Density-matrix bounds for lithioacetylene (LiCCH) as the orbital space grows

The model geometry is linear, with these bond lengths in Å: C1–C2 1.23; Li–C2 1.89; C1–H 1.08. H(M) is the Coulomb Hamiltonian of 10 electrons in the 5 highest filled orbitals of restricted Hartree–Fock/cc-pVDZ and the first M − 5 of their MP2 natural virtual orbitals, with 3 inner orbitals (3 a₁) kept full. This finite model is defined by its integrals in double precision, and its lower bounds say nothing about the continuum.

Orbitals (C2v labels; main atomic weights):
1 (a₁): σ(C1–C2); C1 2s 41%, C2 2s 33%
2 (a₁): σ(C1–H); C1 2p 46%, H 1s 34%
3 (a₁): σ(Li–C2); C2 2p 56%, C2 2s 25%
4 (b₁), 5 (b₂): π(C1–C2); C1 2p 52%, C2 2p 47%
6 (b₁), 7 (b₂): π*(C1–C2); C2 2p 52%, C1 2p 48%
8 (a₁): σ*(C1–C2, C1–H); C1 2s 45%, C2 2p 21%, H 1s 16%
9 (a₁): σ*(C1–C2, Li–C2); Li 2s 27%, C2 2s 21%, Li 2p 20%, non-valence 22%
10 (a₁): σ*(C1–C2, C1–H); H 1s 30%, C1 2p 23%, C2 2p 9%, non-valence 23%

E(M) is its lowest singlet eigenvalue, in millihartree (mEh) from the Hartree–Fock determinant Φ, at −83.7012 hartree. How tight are the lower bounds at M = 7, 8, 9 and 10, and does a bound for one space hold in the next?

Energy bounds are rounded outwards (lower ones down, upper ones up), and the tabulated MP2, CCSD and CCSD(T) energies towards E. The gaps and percentages that follow come from the printed numbers.

⟨H⟩ is linear in the one- and two-electron density matrices (the moments), so its minimum under conditions that every state obeys is a lower bound, here certified in interval arithmetic. The minimizing moments are called the optimum. With annihilators a, occupations n = a†a and their total N, ⟨B†B⟩ ≥ 0 for any linear combination B of monomials aa (D), a†a† (Q) or a†a (G). For aaa (T1) or a†aa (T2), the three-electron terms cancel in ⟨B†B + BB†⟩ ≥ 0. The moments are spin-invariant, and obey the sum rules ⟨X(N − 10)⟩ = ⟨XS_z⟩ = 0 for X = 1 or a†a.

The MP2 occupations of orbitals 6 to 10 are 0.055, 0.055, 0.022, 0.016, 0.014. Full CI gives the trial states Ψ, which are numerically exact.
M | determinants | totally symmetric singlet functions | distinct moments | E ≤
7 | C(7,5)² = 441 | 60 | 209 | −68.579
8 | C(8,5)² = 3,136 | 328 | 352 | −95.924
9 | C(9,5)² = 15,876 | 1,436 | 570 | −115.441
10 | C(10,5)² = 63,504 | 5,180 | 890 | −134.614

Lower bounds, each with its gap over the correlation energy −E(M) and its seconds:
M | DQ | DQG | DQG+T1 | DQG+T1+T2
7 | −235.4 (243%, 0.1) | −71.19 (3.8%, 0.3) | −70.59 (2.9%, 0.4) | −69.140 (0.82%, 1.6)
8 | −482 (402%, 0.2) | −103.91 (8.3%, 0.3) | −101.18 (5.5%, 0.7) | −96.548 (0.65%, 3.8)
9 | −798 (591%, 0.4) | −132.48 (15%, 0.7) | −123.39 (6.9%, 1.5) | −116.225 (0.68%, 10)
10 | −2222 (1551%, 0.7) | −161.5 (20%, 1.3) | −145.36 (8.0%, 3.0) | −135.607 (0.74%, 25)

At M = 7 (moments are uncertified), the DQG optimum violates T1, for example on orbitals 4, 5 [π(C1–C2)] and 6, 7 [π*(C1–C2)]. Take B₁ = a₆↑a₅↓a₅↑, B₂ = a₇↓a₅↑a₄↑ and B₃ = a₆↑a₄↓a₄↑ (braces are anticommutators).
rounded mean of | Ψ | DQG
{B₁†, B₁} = n₅↑n₅↓n₆↑ + (1−n₅↑)(1−n₅↓)(1−n₆↑) = 1 − n₅↑ − n₅↓ − n₆↑ + n₅↑n₅↓ + n₅↑n₆↑ + n₅↓n₆↑ | 0.03245 | 0.03442
{B₂†, B₂} = n₄↑n₅↑n₇↓ + (1−n₄↑)(1−n₅↑)(1−n₇↓) | 0.00876 | 0.00731
{B₃†, B₃} = n₄↑n₄↓n₆↑ + (1−n₄↑)(1−n₄↓)(1−n₆↑) | 0.00248 | 0.00092
{B₁†, B₂} = −[n₅↑ + (1−n₅↑)]a†₅↓a†₆↑a₇↓a₄↑ = −a†₅↓a†₆↑a₇↓a₄↑ | −0.01423 | −0.01587
{B₁†, B₃} = [n₆↑ + (1−n₆↑)]a†₅↑a†₅↓a₄↓a₄↑ = a†₅↑a†₅↓a₄↓a₄↑ | 0.00334 | 0.00150
{B₂†, B₃} = [n₄↑ + (1−n₄↑)]a†₅↑a†₇↓a₆↑a₄↓ = a†₅↑a†₇↓a₆↑a₄↓ | −0.00149 | −0.00180
For B = B₁ + 2B₂ + B₃, the last column gives ⟨B†B + BB†⟩ = 0.03442 + 4×0.00731 + 0.00092 − 4×0.01587 + 2×0.00150 − 4×0.00180 = −0.00310, against 0.01377 in Ψ. Alone, this 3×3 block gains next to nothing.

At M = 7, the DQG optimum violates T2, for example on orbitals 4, 5 [π(C1–C2)] and 6, 7 [π*(C1–C2)]. Take B₁ = a†₅↓a₇↑a₄↑ and B₂ = a†₇↓a₇↑a₆↑.
rounded mean of | Ψ | DQG
{B₁†, B₁} = n₄↑(1−n₅↓)n₇↑ + (1−n₄↑)n₅↓(1−n₇↑) = n₅↓ − n₄↑n₅↓ + n₄↑n₇↑ − n₅↓n₇↑ | 0.0304 | 0.0334
{B₂†, B₂} = n₆↑n₇↑(1−n₇↓) + (1−n₆↑)(1−n₇↑)n₇↓ | 0.0067 | 0.0059
{B₁†, B₂} = [n₇↑ + (1−n₇↑)]a†₄↑a†₇↓a₆↑a₅↓ = a†₄↑a†₇↓a₆↑a₅↓ | 0.0142 | 0.0159
In the last column the cross term's size exceeds the Cauchy–Schwarz limit √(0.0334×0.0059) = 0.0140. For B = B₁ − 2B₂, ⟨B†B + BB†⟩ = 0.0334 + 4×0.0059 − 4×0.0159 = −0.0066, against 0.0004 in Ψ. Alone, this 2×2 block gives E ≥ −71.05, closing 5.4% of the gap.

At M = 8, the DQG optimum violates T1, for example on orbitals 3 [σ(Li–C2)], 4, 5 [π(C1–C2)] and 6, 7 [π*(C1–C2)]. Take B₁ = a₆↑a₅↓a₅↑, B₂ = a₆↑a₃↓a₃↑, B₃ = a₇↑a₅↓a₄↑ and B₄ = a₆↑a₄↓a₄↑, with {B₂†, B₃} = 0.
rounded mean of | Ψ | DQG
{B₁†, B₁} = n₅↑n₅↓n₆↑ + (1−n₅↑)(1−n₅↓)(1−n₆↑) = 1 − n₅↑ − n₅↓ − n₆↑ + n₅↑n₅↓ + n₅↑n₆↑ + n₅↓n₆↑ | 0.0339 | 0.0369
{B₂†, B₂} = n₃↑n₃↓n₆↑ + (1−n₃↑)(1−n₃↓)(1−n₆↑) | 0.0289 | 0.0324
{B₃†, B₃} = n₄↑n₅↓n₇↑ + (1−n₄↑)(1−n₅↓)(1−n₇↑) | 0.0170 | 0.0202
{B₄†, B₄} = n₄↑n₄↓n₆↑ + (1−n₄↑)(1−n₄↓)(1−n₆↑) | 0.0027 | 0.0010
{B₁†, B₂} = [n₆↑ + (1−n₆↑)]a†₅↑a†₅↓a₃↓a₃↑ = a†₅↑a†₅↓a₃↓a₃↑ | 0.0045 | 0.0056
{B₁†, B₃} = [n₅↓ + (1−n₅↓)]a†₅↑a†₆↑a₇↑a₄↑ = a†₅↑a†₆↑a₇↑a₄↑ | 0.0213 | 0.0256
{B₁†, B₄} = [n₆↑ + (1−n₆↑)]a†₅↑a†₅↓a₄↓a₄↑ = a†₅↑a†₅↓a₄↓a₄↑ | 0.0031 | −0.0017
{B₂†, B₄} = [n₆↑ + (1−n₆↑)]a†₃↑a†₃↓a₄↓a₄↑ = a†₃↑a†₃↓a₄↓a₄↑ | 0.0045 | 0.0056
{B₃†, B₄} = [n₄↑ + (1−n₄↑)]a†₅↓a†₇↑a₆↑a₄↓ = a†₅↓a†₇↑a₆↑a₄↓ | 0.0018 | −0.0004
For B = 2B₁ − B₂ − 2B₃ + 4B₄, the last column gives ⟨B†B + BB†⟩ = 4×0.0369 + 0.0324 + 4×0.0202 + 16×0.0010 − 4×0.0056 − 8×0.0256 − 16×0.0017 − 8×0.0056 + 16×0.0004 = −0.0160, against 0.0721 in Ψ. Alone, this 4×4 block gives E ≥ −103.89, closing 0.3% of the gap.

At M = 8, the DQG optimum violates T2, for example on orbitals 1 [σ(C1–C2)], 4, 5 [π(C1–C2)] and 6, 7 [π*(C1–C2)]. Take B₁ = a†₁↓a₇↑a₆↑ and B₂ = a†₁↓a₅↑a₄↑.
rounded mean of | Ψ | DQG
{B₁†, B₁} = (1−n₁↓)n₆↑n₇↑ + n₁↓(1−n₆↑)(1−n₇↑) = n₁↓ − n₁↓n₆↑ − n₁↓n₇↑ + n₆↑n₇↑ | 0.94129 | 0.93638
{B₂†, B₂} = (1−n₁↓)n₄↑n₅↑ + n₁↓(1−n₄↑)(1−n₅↑) | 0.00516 | 0.00256
{B₁†, B₂} = [(1−n₁↓) + n₁↓]a†₆↑a†₇↑a₅↑a₄↑ = a†₆↑a†₇↑a₅↑a₄↑ | 0.05081 | 0.05203
In the last column the cross term's size exceeds the Cauchy–Schwarz limit √(0.93638×0.00256) = 0.04896. For B = B₁ − 15B₂, ⟨B†B + BB†⟩ = 0.93638 + 225×0.00256 − 30×0.05203 = −0.04852, against 0.57799 in Ψ. Alone, this 2×2 block gains next to nothing.

The best bounds enclose the fall in E at each step. The last two columns name the first trial state that lies below the smaller space's lower bound.
step | at least | at most | undercuts DQG | undercuts DQ
7 → 8 | −69.140 − (−95.924) = 26.784 | −68.579 − (−96.548) = 27.969 | M = 8 | none here
8 → 9 | −96.548 − (−115.441) = 18.893 | −95.924 − (−116.225) = 20.301 | M = 9 | none here
9 → 10 | −116.225 − (−134.614) = 18.389 | −115.441 − (−135.607) = 20.166 | M = 10 | none here
So a bound does not carry over: the best one for M = 7, 8 or 9 is provably false in the next space.

Floating-point approximations, and the side of E(M) on which the bounds put them:
M | MP2 | CCSD | CCSD(T)
7 | −56.6 above | −67.56 above | −67.96 above
8 | −86.3 above | −94.46 above | −95.01 above
9 | −105.8 above | −113.66 above | −114.34 above
10 | −122.9 above | −132.5 above | −133.38 above
With all 39 virtual orbitals, MP2 gives −260.2.